Two-electron density-matrix bounds for methanethiol (CH₃SH) with C–H1 and C–H3 at 1.6 Å, (8e, 8o)

The model geometry is Cs, with these bond lengths in Å: C–S 1.81; C–H1, C–H3 1.09; C–H2 1.09; S–H4 1.35. Angles: H2–C–S 106°, H1–C–S 112°, H4–S–C 97°. Dihedrals: H1–C–S–H4 62°, H2–C–S–H4 180°. From there C–H1 and C–H3 are set to 1.6 Å, the pieces moving rigidly. H is the Coulomb Hamiltonian of 8 electrons in the 8 natural orbitals of a ¹A′ CASSCF/def2-SVP solution, with 9 inner orbitals (7 a′, 2 a″) kept full. This finite model is defined by its integrals in double precision, and its lower bounds say nothing about the continuum.

Orbitals (Cs labels; main atomic weights):
1 (a′): σ(C–H2); H2 1s 33%, C 2p 30%, C 2s 17%
2 (a′): σ(S–H4); S 3p 43%, H4 1s 35%
3 (a′): σ(C–H1, C–H3); H1/H3 1s 44%, C 2p 37%
4 (a″): σ(C–H1, C–H3); H1/H3 1s 53%, C 2p 46%
5 (a′): σ*(C–H1, C–H3); H1/H3 1s 55%, C 2p 25%
6 (a″): σ*(C–H1, C–H3); C 2p 51%, H1/H3 1s 46%
7 (a′): σ*(S–H4); H4 1s 49%, S 3p 36%
8 (a′): σ*(C–H2); H2 1s 51%, C 2p 28%

The determinant Φ with occupations |22220000⟩ lies at −437.4063 hartree. E is H's lowest singlet eigenvalue, in millihartree (mEh) from there, and −E will be called the correlation energy. How closely does each positivity condition bound E, and what does it forbid?

Energy bounds are rounded outwards (lower ones down, upper ones up). The gaps and percentages that follow come from the printed numbers, and are rounded down where marked ≥.

⟨H⟩ is linear in the one- and two-electron density matrices (the moments), so its minimum under conditions that every state obeys is a lower bound, here certified in interval arithmetic. The minimizing moments are called the optimum. With annihilators a, occupations n = a†a and their total N, ⟨B†B⟩ ≥ 0 for any linear combination B of monomials aa (D), a†a† (Q) or a†a (G). For aaa (T1) or a†aa (T2), the three-electron terms cancel in ⟨B†B + BB†⟩ ≥ 0. The moments are spin-invariant, and obey the sum rules ⟨X(N − 8)⟩ = ⟨XS_z⟩ = 0 for X = 1 or a†a. So the 8 electrons form 10 singlet and 18 triplet pairs, as do the 8 holes. The 616 distinct moments fill blocks of these sizes.
operators | A′ | A″
D, Q, spin 0 | 24 | 12
D, Q, spin 1 | 16 | 12
G, spin 0 | 40 | 24
G, spin 1 | 40 | 24
T1, spin 1/2 | 94 | 74
T1, spin 3/2 | 26 | 30
T2, spin 1/2 | 288 | 224
T2, spin 3/2 | 120 | 104

H couples Φ by V = 170 mEh to a function with occupations |22111100⟩ that lies Δ = 1086 above it, so those two alone reach about Δ/2 − √(V² + Δ²/4) = −26. Full CI (924 ¹A′ functions) gives a state Ψ with the leading weights |22220000⟩ 0.903, |22111100⟩ 0.032, |22022000⟩ 0.014, |22200200⟩ 0.014, |22202000⟩ 0.0095, |20220020⟩ 0.0071 and occupations 1.981, 1.976, 1.928, 1.913, 0.087, 0.072, 0.023, 0.020. Ψ proves E ≤ −110.269 and is numerically exact, so a lower bound's gap to that is its own slack. Among cheaper upper bounds, CISD (87 functions) gives −102.9, CISDT (299 functions) gives −103.4 and CISDTQ (625 functions) gives −110.077.

In the ladder, Pauli caps each spin orbital at one electron. An eigenvalue is the least value of a condition's mean square over B with coefficients of norm 1, and the last column has those below −10⁻⁵ of the next two conditions, at each optimum.
conditions | E ≥ | gap | gap over −E | seconds | eigenvalues
D | −3860 | 3749.731 | 3401% | 0.2 | Q −3.0, G −12
D+Pauli | −2097 | 1986.731 | 1802% | 0.2 | Q −1.0, G −5.7
DQ | −350 | 239.731 | 217% | 0.2 | G −1.1, T1 −0.24
DG | −119.79 | 9.521 | 8.6% | 0.3 | Q −0.041, T1 −0.038
DQG | −116.97 | 6.701 | 6.1% | 0.4 | T1 −0.0087, T2 −0.013
DQG+T1 | −111.996 | 1.727 | 1.6% | 0.9 | T2 −0.0022
DQG+T2 | −110.479 | 0.210 | 0.19% | 5.3 | T1 −0.00002
DQG+T1+T2 | −110.477 | 0.208 | 0.19% | 5.9 | –

D alone lets orbital 2 [σ(S–H4)] hold 3.81 electrons, and Pauli closes 47% of the D gap.

The D+Pauli optimum violates Q, for example on orbitals 2 [σ(S–H4)] and 4 [σ(C–H1, C–H3)]. For B = a†₂↑a†₄↓, B†B = (1−n₂↑)(1−n₄↓) = 1 − n₂↑ − n₄↓ + n₂↑n₄↓ has the mean 0.001 in Ψ, but −0.835 in that optimum. In all, Q closes 88% of the D+Pauli gap. Imposing this inequality alone gives E ≥ −2058, or 2.2% of the gain from Q. All of Q on these 2 orbitals gives E ≥ −2037, or 3.4% of that gain.

The DQ optimum violates G, for example on orbitals 3, 4 [σ(C–H1, C–H3)] and 5, 6 [σ*(C–H1, C–H3)]. Take B₁ = a†₆↑a₄↑, B₂ = a†₄↓a₆↓ and B₃ = a†₃↑a₅↑.
rounded mean of | Ψ | DQ
B₁†B₁ = n₄↑(1−n₆↑) = n₄↑ − n₄↑n₆↑ | 0.947 | 0.892
B₂†B₂ = (1−n₄↓)n₆↓ = n₆↓ − n₄↓n₆↓ | 0.026 | 0.108
B₃†B₃ = (1−n₃↑)n₅↑ = n₅↑ − n₃↑n₅↑ | 0.026 | 0.106
B₁†B₂ = a†₄↑a₆↑a†₄↓a₆↓ = a†₄↑a†₄↓a₆↓a₆↑ | −0.120 | −0.338
B₁†B₃ = a†₄↑a₆↑a†₃↑a₅↑ = a†₃↑a†₄↑a₆↑a₅↑ | −0.013 | −0.335
B₂†B₃ = a†₆↓a₄↓a†₃↑a₅↑ = −a†₃↑a†₆↓a₅↑a₄↓ | 0.004 | 0.001
For B = B₁ + B₂ + B₃, the last column gives ⟨B†B⟩ = 0.892 + 0.108 + 0.106 − 2×0.338 − 2×0.335 + 2×0.001 = −0.238, against 0.741 in Ψ. In all, G closes 97% of the DQ gap. Imposing this 3×3 block alone gives E ≥ −337, or 5.6% of the gain from G. All of G on these 4 orbitals gives E ≥ −298.3, or 22% of that gain.

The DG optimum violates Q, for example on orbitals 4 [σ(C–H1, C–H3)] and 5, 6 [σ*(C–H1, C–H3)]. Take B₁ = a†₆↑a†₆↓, B₂ = a†₅↑a†₅↓ and B₃ = a†₄↑a†₄↓.
rounded mean of | Ψ | DG
B₁†B₁ = (1−n₆↑)(1−n₆↓) = 1 − n₆↑ − n₆↓ + n₆↑n₆↓ | 0.947 | 0.946
B₂†B₂ = (1−n₅↑)(1−n₅↓) = 1 − n₅↑ − n₅↓ + n₅↑n₅↓ | 0.939 | 0.942
B₃†B₃ = (1−n₄↑)(1−n₄↓) = 1 − n₄↑ − n₄↓ + n₄↑n₄↓ | 0.026 | 0.021
B₁†B₂ = a₆↓a₆↑a†₅↑a†₅↓ = a†₅↑a†₅↓a₆↓a₆↑ | 0.017 | 0.023
B₁†B₃ = a₆↓a₆↑a†₄↑a†₄↓ = a†₄↑a†₄↓a₆↓a₆↑ | −0.120 | −0.143
B₂†B₃ = a₅↓a₅↑a†₄↑a†₄↓ = a†₄↑a†₄↓a₅↓a₅↑ | −0.096 | −0.103
For B = B₁ + B₂ + 6B₃, the last column gives ⟨B†B⟩ = 0.946 + 0.942 + 36×0.021 + 2×0.023 − 12×0.143 − 12×0.103 = −0.262, against 0.264 in Ψ. In all, Q closes 30% of the DG gap. Imposing this 3×3 block alone gives E ≥ −119.55, or 8.5% of the gain from Q. All of Q on these 3 orbitals gives E ≥ −119.54, or 8.9% of that gain.

The DQG optimum violates T1, for example on orbitals 3, 4 [σ(C–H1, C–H3)] and 5 [σ*(C–H1, C–H3)]. Take B₁ = a₄↓a₄↑a₃↑ and B₂ = a₅↓a₅↑a₃↑ (braces are anticommutators).
rounded mean of | Ψ | DQG
{B₁†, B₁} = n₃↑n₄↑n₄↓ + (1−n₃↑)(1−n₄↑)(1−n₄↓) = 1 − n₃↑ − n₄↑ − n₄↓ + n₃↑n₄↑ + n₃↑n₄↓ + n₄↑n₄↓ | 0.923 | 0.930
{B₂†, B₂} = n₃↑n₅↑n₅↓ + (1−n₃↑)(1−n₅↑)(1−n₅↓) | 0.012 | 0.006
{B₁†, B₂} = [n₃↑ + (1−n₃↑)]a†₄↑a†₄↓a₅↓a₅↑ = a†₄↑a†₄↓a₅↓a₅↑ | −0.096 | −0.093
In the last column the cross term's size exceeds the Cauchy–Schwarz limit √(0.930×0.006) = 0.075. For B = B₁ + 8B₂, ⟨B†B + BB†⟩ = 0.930 + 64×0.006 − 16×0.093 = −0.174, against 0.155 in Ψ. In all, T1 closes 74% of the DQG gap. Imposing this 2×2 block alone gives E ≥ −116.90, or 1.4% of the gain from T1. All of T1 on these 3 orbitals gives E ≥ −116.85, or 2.4% of that gain.

The DQG optimum violates T2, for example on orbitals 3 [σ(C–H1, C–H3)] and 5, 6 [σ*(C–H1, C–H3)]. Take B₁ = a†₅↓a₆↑a₃↑ and B₂ = a†₆↓a₅↑a₃↑.
rounded mean of | Ψ | DQG
{B₁†, B₁} = n₃↑(1−n₅↓)n₆↑ + (1−n₃↑)n₅↓(1−n₆↑) = n₅↓ − n₃↑n₅↓ + n₃↑n₆↑ − n₅↓n₆↑ | 0.0305 | 0.0355
{B₂†, B₂} = n₃↑n₅↑(1−n₆↓) + (1−n₃↑)(1−n₅↑)n₆↓ | 0.0122 | 0.0046
{B₁†, B₂} = −[n₃↑ + (1−n₃↑)]a†₆↑a†₆↓a₅↓a₅↑ = −a†₆↑a†₆↓a₅↓a₅↑ | −0.0174 | −0.0175
In the last column the cross term's size exceeds the Cauchy–Schwarz limit √(0.0355×0.0046) = 0.0128. For B = B₁ + 2B₂, ⟨B†B + BB†⟩ = 0.0355 + 4×0.0046 − 4×0.0175 = −0.0161, against 0.0097 in Ψ. In all, T2 closes 97% of the DQG gap. Imposing this 2×2 block alone gives E ≥ −116.86, or 1.7% of the gain from T2. All of T2 on these 3 orbitals gives E ≥ −116.66, or 4.8% of that gain.

T2 closes 88% of the DQG+T1 gap. Its eigenvalue −0.0022 at that optimum belongs to B = 0.32 n₆↓a₄↑ + 0.31 n₆↑a₄↑ − 0.31 n₄↓a₄↑ + 0.24 a†₅↑a₆↑a₃↑ − 0.23 a†₃↓a₄↓a₃↑ + …

The optima's moments, here and above, are uncertified. In this selection, n with no arrow counts both spins, and S is an orbital's spin.
rounded mean of | Ψ | DQG+T1+T2 | DQG+T1 | DQG | DQ
n₁ | 1.981 | 1.981 | 1.980 | 1.978 | 1.858
n₂ | 1.976 | 1.976 | 1.975 | 1.975 | 1.897
n₃ | 1.928 | 1.927 | 1.925 | 1.920 | 1.786
n₄ | 1.913 | 1.913 | 1.912 | 1.912 | 1.783
n₅ | 0.087 | 0.087 | 0.090 | 0.088 | 0.213
n₆ | 0.072 | 0.072 | 0.074 | 0.080 | 0.217
n₇ | 0.023 | 0.023 | 0.023 | 0.024 | 0.092
n₈ | 0.020 | 0.020 | 0.021 | 0.023 | 0.153
a†₅↑a†₅↓a₃↓a₃↑ | −0.121 | −0.122 | −0.125 | −0.133 | −0.280
a†₆↑a†₆↓a₄↓a₄↑ | −0.120 | −0.120 | −0.123 | −0.131 | −0.338
a†₅↑a†₅↓a₄↓a₄↑ | −0.096 | −0.095 | −0.095 | −0.093 | 0.015
S₅·S₆ | −0.024 | −0.024 | −0.025 | −0.023 | 0.037
S₃·S₄ | −0.024 | −0.024 | −0.025 | −0.023 | 0.034

So −110.477 ≤ E ≤ −110.269. CISD provably holds at least 102.9/116.97 ≥ 87.9% of the correlation energy by DQG, and 102.9/110.477 ≥ 93.1% by DQG+T1+T2.